The magnetization curve of the spin-½ Heisenberg ladder with unequal diagonals

Each cell n ∈ ℤ has spins aₙ and bₙ of length ½ (ħ = 1), and

H = H₀ − h Sᶻ_total, with H₀ = Σₙ [aₙ·aₙ₊₁ + bₙ·bₙ₊₁ − aₙ·bₙ + 2 aₙ·bₙ₊₁ + 0.5 bₙ·aₙ₊₁].

Bound M, the ground state's Sᶻ per cell, for h ≥ 0.

Bounds on energies, M and h are rounded outwards (lower ones down, upper ones up). Widths come from the printed bounds.

Let e(h) be the ground-state energy per cell. At h = 0.8, the translates of

K = 0.9 a₁·a₂ + 0.1 a₂·a₃ + b₁·b₂ − 1.7 a₁·b₁ + 0.7 a₂·b₂ + 2 a₁·b₂ − 0.3 b₁·a₂ + 0.8 b₂·a₃ − 0.6 aᶻ₁ − 0.1 aᶻ₂ − 0.1 aᶻ₃ − 0.8 bᶻ₂

add up to H. The lowest sectors of K begin at −2.018 for total Sᶻ = −3/2 (5 states), −2.259 for −½ (10), −2.274 for ½ (10) and −2.213 for 3/2 (5). So e(0.8) ≥ −2.274.

Below, L ≤ e comes in the same way from clusters of up to nine spins, with the best added operator that cancels between translates. These are separate certificates, which are not printed, and L(0.8) = −1.998 improves on the bound from K. A matrix-product state with ⟨H₀⟩ ≤ ε and magnetization m (both rounded safely) gives e ≤ U = ε − hm, rounded up. Reversing all spins shows that M ≥ 0 for h > 0. A ground state at h is a trial state at h′, so (h′ − h)M ≤ U(h) − L(h′), and the best h′ on each side gives the last column. A cluster certificate proves M = 1 for h > 4.501.

h | ε | m | U | L | proved M
0 | −1.9731 | 0 | −1.9731 | −1.992 | within ±0.032
0.4 | −1.9731 | 0 | −1.9731 | −1.993 | 0 to 0.063
0.8 | −1.9731 | 0 | −1.9731 | −1.998 | 0 to 0.15
1.2 | −1.8553 | 0.1178 | −1.9966 | −2.031 | 0.004 to 0.26
1.6 | −1.7322 | 0.2059 | −2.0616 | −2.107 | 0.07 to 0.35
2 | −1.5787 | 0.2912 | −2.1611 | −2.199 | 0.16 to 0.43
2.4 | −1.3855 | 0.379 | −2.2951 | −2.336 | 0.24 to 0.52
2.8 | −1.146 | 0.471 | −2.4648 | −2.5 | 0.33 to 0.61
3.2 | −0.8593 | 0.5665 | −2.6721 | −2.708 | 0.43 to 0.70
3.6 | −0.5329 | 0.6626 | −2.9182 | −2.949 | 0.52 to 0.79
4 | −0.1556 | 0.7618 | −3.2028 | −3.237 | 0.63 to 0.87
4.4 | 0.4161 | 0.8972 | −3.5315 | −3.548 | 0.73 to 0.99
4.8 | 0.875 | 1 | −3.925 | −3.925 | 1

The trial states stay at m ≈ 0 from h = 0 to 0.8, but with U − L up to 0.0249 there, M is held only loosely. The trial state at h = 0 has, averaged over n, ⟨aₙ·aₙ₊₁⟩ = −0.285, ⟨bₙ·bₙ₊₁⟩ = −0.285, ⟨aₙ·bₙ⟩ = 0.214, ⟨aₙ·bₙ₊₁⟩ = −0.550 and ⟨bₙ·aₙ₊₁⟩ = −0.176.

At h = 0.4, the rows 0 and 0.8 give (−1.992 + 1.9731)/0.4 ≤ M ≤ (−1.9731 + 1.998)/0.4. That interval depends on the cluster (a run of sites in the order a₁, b₁, a₂, …) as follows. The row a₁…a₃ beats the −2.274 of K on the same cluster, because K has only simple weights and no other added operator.

best of up to three clusters of each length, by the sum of both L | L(0) | L(0.8) | M(0.4) | width, as a part of saturation | time
a₁…b₂ | −2.515 | −2.515 | 0 to 1 | 100% | 0.04 s
a₁…a₃ | −2.223 | −2.259 | 0 to 0.72 | 72% | 0.08 s
a₁…b₃ | −2.049 | −2.064 | 0 to 0.23 | 23% | 0.1 s
a₁…a₄ | −2.042 | −2.046 | 0 to 0.19 | 19% | 0.2 s
a₁…b₄ | −2.042 | −2.042 | 0 to 0.18 | 18% | 0.5 s
first table (up to 9 spins) | −1.992 | −1.998 | 0 to 0.063 | 6.3% | 5 s

The rounded table can't prove an exactly flat plateau, but it limits how wide one can be. A state of magnetization M has ⟨H₀⟩ ≥ L + hM for every row of the first table. To be a ground state it must lie at or below every trial energy, which is possible only between the fields listed here for chosen values of M.

M | ⟨H₀⟩ ≥ | lowest h | highest h
0 | −1.992 | 0 | (−1.8553 + 1.992)/0.1178 ≤ 1.17
1/2 | −1.1 | (−1.1 + 1.3855)/(0.5 − 0.379) ≥ 2.35 | (−0.5329 + 1.1)/(0.6626 − 0.5) ≤ 3.49